Completing the square for a well between two plateaus

(a) A particle on the line has H = −d²/dx² + V with V = −9 tanh⁴x + 20 tanh²x + tanh x (ħ²/2m = 1). E₀ is its lowest energy. Bound E₀ from below by factorizing H, and from above by a trial state.
(b) As in (a), with V = −9 tanh⁴x + 36 tanh²x + tanh x.
(c) As in (a), with V = −9 tanh⁴x + 60 tanh²x + tanh x.

Bounds are rounded outwards (lower ones down, upper ones up). Gaps, and the percentages by which bounds miss, come from the rounded numbers as printed.

(a) Put t = tanh x ∈ (−1, 1), so that t′ = 1 − t² and V = −9t⁴ + 20t² + t, which tends to 10 on the left and 12 on the right.

For real W(x), integrating ‖ψ′ + Wψ‖² by parts gives H = A†A + U, with A = d/dx + W and U = V + W′ − W². As A†A ≥ 0, E₀ ≥ inf U, and a number lies under U if the difference can be written with no negative term.

With W = at, U = −9t⁴ + (−a² − a + 20)t² + t + a, and inf U is largest near a = 2.71. For W = 21t/8,
  W′ = 21/8 − 21t²/8 and W² = 441t²/64
  U = −9t⁴ + 671t²/64 + t + 21/8
  U − 31/12 = −9t⁴ + 671t²/64 + t + 1/24 = (t + 1/24)²[(t + 1)(39/4 − 9t) + 7/16] + (1/4)(t + 115/384)² + 919/589824 ≥ 0
so E₀ ≥ 31/12 > 2.583.

With W = bt³ + at, U = −b²t⁶ − (2ab + 3b + 9)t⁴ + (−a² − a + 3b + 20)t² + t + a, and inf U is largest near a = 3.49 and b = −0.911. For W = 7t/2 − t³,
  W′ = 3t⁴ − 13t²/2 + 7/2 and W² = t⁶ − 7t⁴ + 49t²/4
  U = −t⁶ + t⁴ + 5t²/4 + t + 7/2
  U − 33/10 = −t⁶ + t⁴ + 5t²/4 + t + 1/5 = (5/4)(t + 2/5)² + t⁴(t + 1)(1 − t) ≥ 0
so E₀ ≥ 33/10 = 3.3.

Upper bound. The mean energy of any trial state is at least E₀. Take ψ = φ = e^(−x/6) (sech x)^(7/2), so that ψ′/φ = −7t/2 − 1/6. Averaging over the normalized φ², (n + 7)⟨tⁿ⁺¹⟩ = n⟨tⁿ⁻¹⟩ − (1/3)⟨tⁿ⟩, so ⟨t⟩ = −1/21, ⟨t²⟩ = 8/63 and ⟨t⁴⟩ = 197/5103. Then
  kinetic = ⟨49t²/4 + 7t/6 + 1/36⟩ = 14/9 − 1/18 + 1/36 = 55/36
  potential = ⟨−9t⁴ + 20t² + t⟩ = −197/567 + 160/63 − 1/21 = 1216/567
and E₀ ≤ 55/36 + 1216/567 = 8329/2268 < 3.673.

So 3.300 ≤ E₀ ≤ 3.673, a gap of 10% of the zero-point energy (3.68). Numerically (uncertified) E₀ ≈ 3.6667. On the same scale the lower bounds 2.583 and 3.300 miss it by 29% and 10%, and the upper by 0.17%. In the numerical state, and for the last W, ⟨A†A⟩ makes up 7% of E₀ − 33/10 and ⟨U − 33/10⟩ the other 93%.

(b) Put t = tanh x ∈ (−1, 1), so that t′ = 1 − t² and V = −9t⁴ + 36t² + t, which tends to 26 on the left and 28 on the right.

With W = at, U = −9t⁴ + (−a² − a + 36)t² + t + a, and inf U is largest near a = 4.63. For W = 23t/5,
  W′ = 23/5 − 23t²/5 and W² = 529t²/25
  U = −9t⁴ + 256t²/25 + t + 23/5
  U − 183/40 = −9t⁴ + 256t²/25 + t + 1/40 = (t + 1/20)²[(t + 1)(99/10 − 9t) + 1133/11600] + (507/2900)(t − 3/520)² ≥ 0
so E₀ ≥ 183/40 = 4.575.

With W = bt³ + at, U = −b²t⁶ − (2ab + 3b + 9)t⁴ + (−a² − a + 3b + 36)t² + t + a, and inf U is largest near a = 5.20 and b = −0.621. For W = 21t/4 − 3t³/4,
  W′ = 9t⁴/4 − 15t²/2 + 21/4 and W² = 9t⁶/16 − 63t⁴/8 + 441t²/16
  U = −9t⁶/16 + 9t⁴/8 + 15t²/16 + t + 21/4
  U − 5 = −9t⁶/16 + 9t⁴/8 + 15t²/16 + t + 1/4 = (t + 1/3)²[(t − 1/3)²[(9/16)(t + 1)(1 − t) + 7/16] + 53/66] + (4/11)(t + 23/36)² ≥ 0
so E₀ ≥ 5.

Upper bound. Take ψ = φ = e^(−x/8) (sech x)^(41/8), so that ψ′/φ = −41t/8 − 1/8. Averaging over the normalized φ², (n + 41/4)⟨tⁿ⁺¹⟩ = n⟨tⁿ⁻¹⟩ − (1/4)⟨tⁿ⟩, so ⟨t⟩ = −1/41, ⟨t²⟩ = 11/123 and ⟨t⁴⟩ = 929/45633. Then
  kinetic = ⟨1681t²/64 + 41t/32 + 1/64⟩ = 451/192 − 1/32 + 1/64 = 7/3
  potential = ⟨−9t⁴ + 36t² + t⟩ = −2787/15211 + 132/41 − 1/41 = 45814/15211
and E₀ ≤ 7/3 + 45814/15211 < 5.3453.

So 5.0000 ≤ E₀ ≤ 5.3453, a gap of 6.5% of the zero-point energy (5.35). Numerically (uncertified) E₀ ≈ 5.34287. On the same scale the lower bounds 4.5750 and 5.0000 miss it by 14% and 6.4%, and the upper by 0.045%. In the numerical state, and for the last W, ⟨A†A⟩ makes up 3% of E₀ − 5 and ⟨U − 5⟩ the other 97%.

(c) Put t = tanh x ∈ (−1, 1), so that t′ = 1 − t² and V = −9t⁴ + 60t² + t, which tends to 50 on the left and 52 on the right.

With W = at, U = −9t⁴ + (−a² − a + 60)t² + t + a, and inf U is largest near a = 6.59. For W = 13t/2,
  W′ = 13/2 − 13t²/2 and W² = 169t²/4
  U = −9t⁴ + 45t²/4 + t + 13/2
  U − 32/5 = −9t⁴ + 45t²/4 + t + 1/10 = (t + 1/24)²[(t + 1)(39/4 − 9t) + 93/64] + (25t/384 + 4949/61440) ≥ 0
so E₀ ≥ 32/5 = 6.4.

With W = bt³ + at, U = −b²t⁶ − (2ab + 3b + 9)t⁴ + (−a² − a + 3b + 60)t² + t + a, and inf U is largest near a = 7.03 and b = −0.464. For W = 7t − t³/2,
  W′ = 3t⁴/2 − 17t²/2 + 7 and W² = t⁶/4 − 7t⁴ + 49t²
  U = −t⁶/4 − t⁴/2 + 5t²/2 + t + 7
  U − 3443/500 = −t⁶/4 − t⁴/2 + 5t²/2 + t + 57/500 = (t + 1/5)²[(t + 1)[(1 − t)[(1/4)(t − 1/5)² + 77/100] + 77/250] + 27/20] + (103/6250)(t + 1) ≥ 0
so E₀ ≥ 3443/500 = 6.886.

Upper bound. Take ψ = φ = e^(−x/12) sech⁷x, so that ψ′/φ = −7t − 1/12. Averaging over the normalized φ², (n + 14)⟨tⁿ⁺¹⟩ = n⟨tⁿ⁻¹⟩ − (1/6)⟨tⁿ⟩, so ⟨t⟩ = −1/84, ⟨t²⟩ = 101/1512 and ⟨t⁴⟩ = 10285/870912. Then
  kinetic = ⟨49t² + 7t/6 + 1/144⟩ = 707/216 − 1/72 + 1/144 = 1411/432
  potential = ⟨−9t⁴ + 60t² + t⟩ = −10285/96768 + 505/126 − 1/84 = 376403/96768
and E₀ ≤ 1411/432 + 376403/96768 < 7.156.

So 6.886 ≤ E₀ ≤ 7.156, a gap of 3.8% of the zero-point energy (7.16). Numerically (uncertified) E₀ ≈ 7.1552. On the same scale the lower bounds 6.400 and 6.886 miss it by 11% and 3.8%, and the upper by 0.011%. In the numerical state, and for the last W, ⟨A†A⟩ makes up 2% of E₀ − 3443/500 and ⟨U − 3443/500⟩ the other 98%.